Local energies of the Kitaev ladder in a field

Each cell n ∈ ℤ has two spins ½, with Pauli matrices (Xₙ, Yₙ, Zₙ) and (X′ₙ, Y′ₙ, Z′ₙ), and

H = Σₙ [−Z′ₙZₙ₊₁ − YₙY′ₙ₊₁ − 0.5 (XₙX′ₙ + Xₙ + X′ₙ)].

Bound the ground-state energy per cell, e, by Barta's inequality with Jastrow functions.

Bounds are rounded outwards (lower ones down, upper ones up). Gaps come from the printed bounds.

No pattern of turns by π about z, repeating every one or two cells, makes all off-diagonal elements negative. So replace each by minus its size, which gives an energy e′ ≤ e. The gaps below include e − e′. The ground state is then nonnegative, so for any ψ > 0, e′ is an average of the local energy Hψ/ψ per cell over configurations, and at least its minimum. A pattern lists the sites in the order 1, 1′, 2, … and repeats.

For ψ = 1 the local energy is −3.5 on ↑↑, −1.5 on ↑↓, −2.5 on ↑↑↑↓ and −17/6 on ↑↑↑↑↑↓, and a search of all patterns finds nothing lower than −3.5.

For ψ = Πₙ u^((1/2) Z′ₙZₙ₊₁), lowering Zₙ and lowering Z′ₙ₊₁ multiplies ψ by u^(−Z′ₙ₋₁ − Zₙ₊₂); lowering Zₙ and raising Z′ₙ₊₁, by u^(−Z′ₙ₋₁ + Zₙ₊₂); lowering Zₙ and lowering Z′ₙ, by u^(−Z′ₙ₋₁ − Zₙ₊₁); lowering Zₙ and raising Z′ₙ, by u^(−Z′ₙ₋₁ + Zₙ₊₁); lowering Zₙ, by u^(−Z′ₙ₋₁); lowering Z′ₙ, by u^(−Zₙ₊₁) (with the values before the move).

pattern | local energy | at u = 5/4
↑↑ | −1 − 1.5u⁻² − u⁻¹ | −2.7600
↑↓ | 1 − u − 1.5u² | −2.5938
↑↑↑↓ | −0.5 − 0.5(u⁻² + u⁻¹ + u + u²) | −2.6263
↑↑↑↑↑↓ | −4/3 − 0.5u⁻² − (2/3)u⁻¹ − (1/3)u | −2.6033

Each piece of the local energy depends on at most six consecutive spins, so a configuration is a path through overlapping words, and the lowest is a cycle. The table shows a few, including the lowest from a search of them all, the pattern ↑↑, so e ≥ −2.76.

A matrix-product state of bond dimension 32 gives e ≤ −1.953. Each row below optimizes one factor for every product of z components of its type and of even degree. Distances count places in the order above. The factors printed above were simplified, so a row of the same type can do better. A gap is the distance to −1.953 as a fraction of |e| ≈ 1.953.

products | factors | e ≥ | gap | some lowest patterns | time
pairs, distance ≤ 1 | 2 | −2.709 | 39% | ↑↑, ↓↑, ↑↓↓↑ | 0.01 s
pairs, distance ≤ 2 | 4 | −2.709 | 39% | ↑↑, ↓↑, ↑↑↓↓ | 0.01 s
pairs, distance ≤ 3 | 6 | −2.709 | 39% | ↑↑, ↓↑, ↑↑↓↓ | 0.03 s
pairs, distance ≤ 4 | 8 | −2.709 | 39% | ↑↑, ↓↑, ↑↑↓↓ | 0.09 s
pairs, distance ≤ 5 | 10 | −2.709 | 39% | ↑↑, ↓↑, ↑↑↓↓ | 0.4 s
degree ≤ 4, distance ≤ 3 | 8 | −2.684 | 37% | ↑↑, ↓↑, ↑↑↓↑ | 0.04 s
degree ≤ 4, distance ≤ 4 | 16 | −2.684 | 37% | ↑↑, ↓↑, ↑↑↓↑ | 0.2 s

So local energies and that state give −2.684 ≤ e ≤ −1.953. The lower bound comes from the optimized factors of the row “degree ≤ 4, distance ≤ 3”, by a separate certificate that is not printed. For comparison, locally translation-invariant density matrices on seven spins give e ≥ −1.978 (0.4 s), a gap of 0.025, which is 29 times narrower than the 0.731 of local energies. Altogether, with those density matrices, −1.978 ≤ e ≤ −1.953.